Certified correlations of a spin-(3/2, ½, ½, 1) Heisenberg strip with four sites, two triangles and two squares per cell

Each cell n ∈ ℤ has spins aₙ, bₙ, cₙ and dₙ of lengths 3/2, ½, ½ and 1 (ħ = 1), and

H = Σₙ [aₙ·bₙ + aₙ·cₙ + aₙ·dₙ + bₙ·cₙ + bₙ·dₙ + cₙ·aₙ₊₁ + dₙ·aₙ₊₁].

Bound the mean of O = cₙ·aₙ₊₁, averaged over n, in every ground state, and then other correlations.

Bounds, including those on probabilities, are rounded outwards (lower ones down, upper ones up). Widths and probabilities come from the printed bounds.

The spectrum of O runs from −1.25 to 0.75. A matrix-product state of bond dimension χ = 48 has energy at most U = −5.9143 per cell. A ground state of H is a trial state for H + tΣₙO, so if that operator's energy is at least L(t), then t⟨O⟩ ≥ L(t) − U.

For t = −1, that operator is the sum of the translates of

K = a₂·b₂ + a₂·c₂ + a₂·d₂ + b₂·c₂ + b₂·d₂ + 0.44 d₁·a₂ + 0.56 d₂·a₃.

The lowest sectors of K begin at −5.361 for total spin 0, −5.363 for 1 and −5.037 for 2. So ⟨O⟩ ≤ (−5.363 + 5.9143)/(−1) ≤ −0.551.

Averaged over translations, any state's density matrix on the consecutive sites a₁, b₁, c₁, d₁, a₂, b₂, c₂, d₂ (written a₁…d₂) has equal marginals on its first and last four spins. Minimizing the energy over all such matrices, at round values of t picked with hindsight from the optimization below, gives:

t | L(t) | ⟨O⟩
−2 | −5.102 | ≤ −0.406
−1 | −5.355 | ≤ −0.559
−0.5 | −5.761 | ≤ −0.306
2 | −8.449 | ≥ −1.268
5 | −12.040 | ≥ −1.226
10 | −18.191 | ≥ −1.228

With t optimized for each side, and shown rounded, the interval closes as follows. Each row rests on separate certificates, which are not printed. At infinite t, H drops out, which leaves a bound on O alone, such as an end of its spectrum. Widths are fractions of the operator's spectral range.

best cluster tried of each length, by L(0) | L(0) | best t (lower, upper) | ⟨O⟩ | width | time
a₁…a₂ | −6.50001 | ∞, −1.343 | −1.25 to −0.350 | 45% | 0.2 s
d₁…a₃ | −6.361 | ∞, −1.206 | −1.25 to −0.571 | 34% | 0.5 s
c₁…a₃ | −6.239 | 6.0, −1.2297 | −1.225 to −0.576 | 32% | 0.4 s
a₁…d₂ | −6.239 | 6.0, −1.2296 | −1.225 to −0.576 | 32% | 1 s

Without any U, a₁…d₂ allows −1.25 to 0.75; with U = −4.62499 (χ = 1), −1.25 to 0.229; with U = −5.444 (χ = 2), −1.25 to −0.243; with U = −5.778 (χ = 4), −1.241 to −0.471; with U = −5.878 (χ = 8), −1.230 to −0.547.

The same method bounds other means. The last two columns, from the density matrix that gives L(0) and from the trial state, are uncertified.

operator | spectral range | proved on a₁…d₂ | width | at L(0) | trial state
aₙ·bₙ | 2 | −1.193 to 0.741 | 97% | −0.262 | −0.284
aₙ·cₙ | 2 | −1.208 to −0.318 | 45% | −0.899 | −0.824
aₙ·dₙ | 4 | −2.293 to −0.931 | 34% | −1.798 | −1.647
bₙ·cₙ | 1 | −0.487 to 0.249 | 74% | −0.087 | −0.095
bₙ·dₙ | 1.5 | −0.850 to 0.495 | 90% | −0.175 | −0.190
cₙ·aₙ₊₁ | 2 | −1.225 to −0.576 | 32% | −1.006 | −0.958
dₙ·aₙ₊₁ | 4 | −2.358 to −1.408 | 24% | −2.012 | −1.917
cₙ·dₙ | 1.5 | 0.342 to 0.5 | 11% | 0.500 | 0.500
(dₙ·aₙ₊₁)² | 5.25 | 3.382 to 5.771 | 46% | 4.765 | 4.502

These averages over n have consequences. The spins aₙ and bₙ add up to 1 with mean probability 0.4 to 97.2%. The spins aₙ and cₙ add up to 1 with mean probability 53.4 to 97.9%. The spins bₙ and dₙ add up to ½ with mean probability 0.3 to 90.0%. The spins cₙ and aₙ₊₁ add up to 1 with mean probability 66.3 to 98.8%. The signs of ⟨aₙ·bₙ⟩, ⟨bₙ·cₙ⟩ and ⟨bₙ·dₙ⟩ stay open.